A particle in a polyiamond of 14 triangles

·· ▼A ▲B ▼C ·· ··
▼D ▲E ▼F ▲G ·· ▲H
▲I ▼J ▲K ▼L ▲M ▼N

These equilateral triangles of side 1 are joined along their common edges. Bound the lowest eigenvalue λ₁ of the continuum −∇² with hard walls. Where is the particle?

Bounds are rounded outwards (lower ones down, upper ones up), and the tabulated levels μ are rounded down. Gaps come from the printed bounds.

The area is 7√3/2, so Faber–Krahn gives λ₁ ≥ 2.997. Along the three lattice directions, chord lengths ℓ are at most (3, 3, 2) in B, F, J, L and M; (3, 2, 2) in E, G and K; (3, 3, 1) in I. Each chord costs at least π²/ℓ², |∇ψ|² is 2/3 of the three squared derivatives' sum, and no triangle, listed or not, has a smaller Σ1/ℓ² than the first, so λ₁ ≥ (2π²/3)(1/9 + 1/9 + 1/4) ≥ 3.107.

Crouzeix–Raviart functions are linear on each triangle and match only at edge midpoints. Their lowest level μ obeys μu = 16u − 4s, where s sums u over the other edges of an edge's two triangles. By Collatz–Wielandt, the largest s/u for any positive u on the 14 inner edges bounds μ from below:

edge | u | s | s/u ≤
AB | 32 | 32 + 66 = 98 | 3.063
BC | 32 | 32 + 66 = 98 | 3.063
BF | 66 | 32 + 32 + 79 + 61 = 204 | 3.091
DE | 48 | 79 + 69 = 148 | 3.084
EF | 79 | 66 + 48 + 69 + 61 = 244 | 3.089
EJ | 69 | 48 + 79 + 38 + 48 = 213 | 3.087
FG | 61 | 66 + 79 + 43 = 188 | 3.082
GL | 43 | 61 + 40 + 31 = 132 | 3.070
HN | 4 | 12 | 3.000
IJ | 38 | 69 + 48 = 117 | 3.079
JK | 48 | 69 + 38 + 40 = 147 | 3.063
KL | 40 | 43 + 48 + 31 = 122 | 3.050
LM | 31 | 43 + 40 + 12 = 95 | 3.065
MN | 12 | 4 + 31 = 35 | 2.917

So μ ≥ 16 − 4×34/11 = 40/11, from BF. Liu's bound 1/λ₁ ≤ 1/μ + (0.1893h)² allows for what such functions miss on triangles of side h. With h = 1 it gives λ₁ ≥ 3.217. From above, take a continuous piecewise linear ψ with these values on the lattice with h = 1/2, where dots lie on the wall:

     ·   ·   ·   ·   ·
       ·   2   2   ·
 ·   ·   ·   7   ·       ·
   ·   6  13  12   ·   ·   ·
     ·  13  17  11   ·   0   ·
   ·   6  11  11   6   1   ·
 ·   ·   ·   ·   ·   ·   ·

With Σψ² = 1300 and Σψψ′ = 2694 over neighbouring pairs, λ₁ ≤ 32(3900 − 2694)/(3900 + 2694) ≤ 5.853. On finer meshes, the same two methods give:

h | edges | μ | lower | upper | gap/upper | time
1/2 | 70 | 4.560 | 4.381 | 5.841 | 25% | 10 ms
1/4 | 308 | 4.862 | 4.809 | 5.284 | 9.0% | 20 ms
1/8 | 1288 | 4.970 | 4.956 | 5.121 | 3.2% | 40 ms
1/16 | 5264 | 5.011 | 5.007 | 5.068 | 1.2% | 0.3 s (also bounding λ₂ to λ₅)

Given λ₂ ≥ 10.3 from the last mesh, Lehmann–Goerisch with 1593 quartic functions narrows this to 5.03709 ≤ λ₁ ≤ 5.03733.

From the largest down, the probabilities in the best trial state, and in brackets those of the Crouzeix–Raviart eigenvector at h = 1 (both uncertified), are E 20.5% (21.3%), F 20.4% (22.9%), J 16.2% (13.4%), L 13.3% (6.6%), G 11.9% (8.7%), K 10.8% (5.9%), B 3.3% (10.2%), D 1.1% (3.7%), M 1.0% (1.6%), I 0.8% (2.3%), A 0.3% (1.6%), C 0.2% (1.6%) and the other two together 0.2% (0.2%).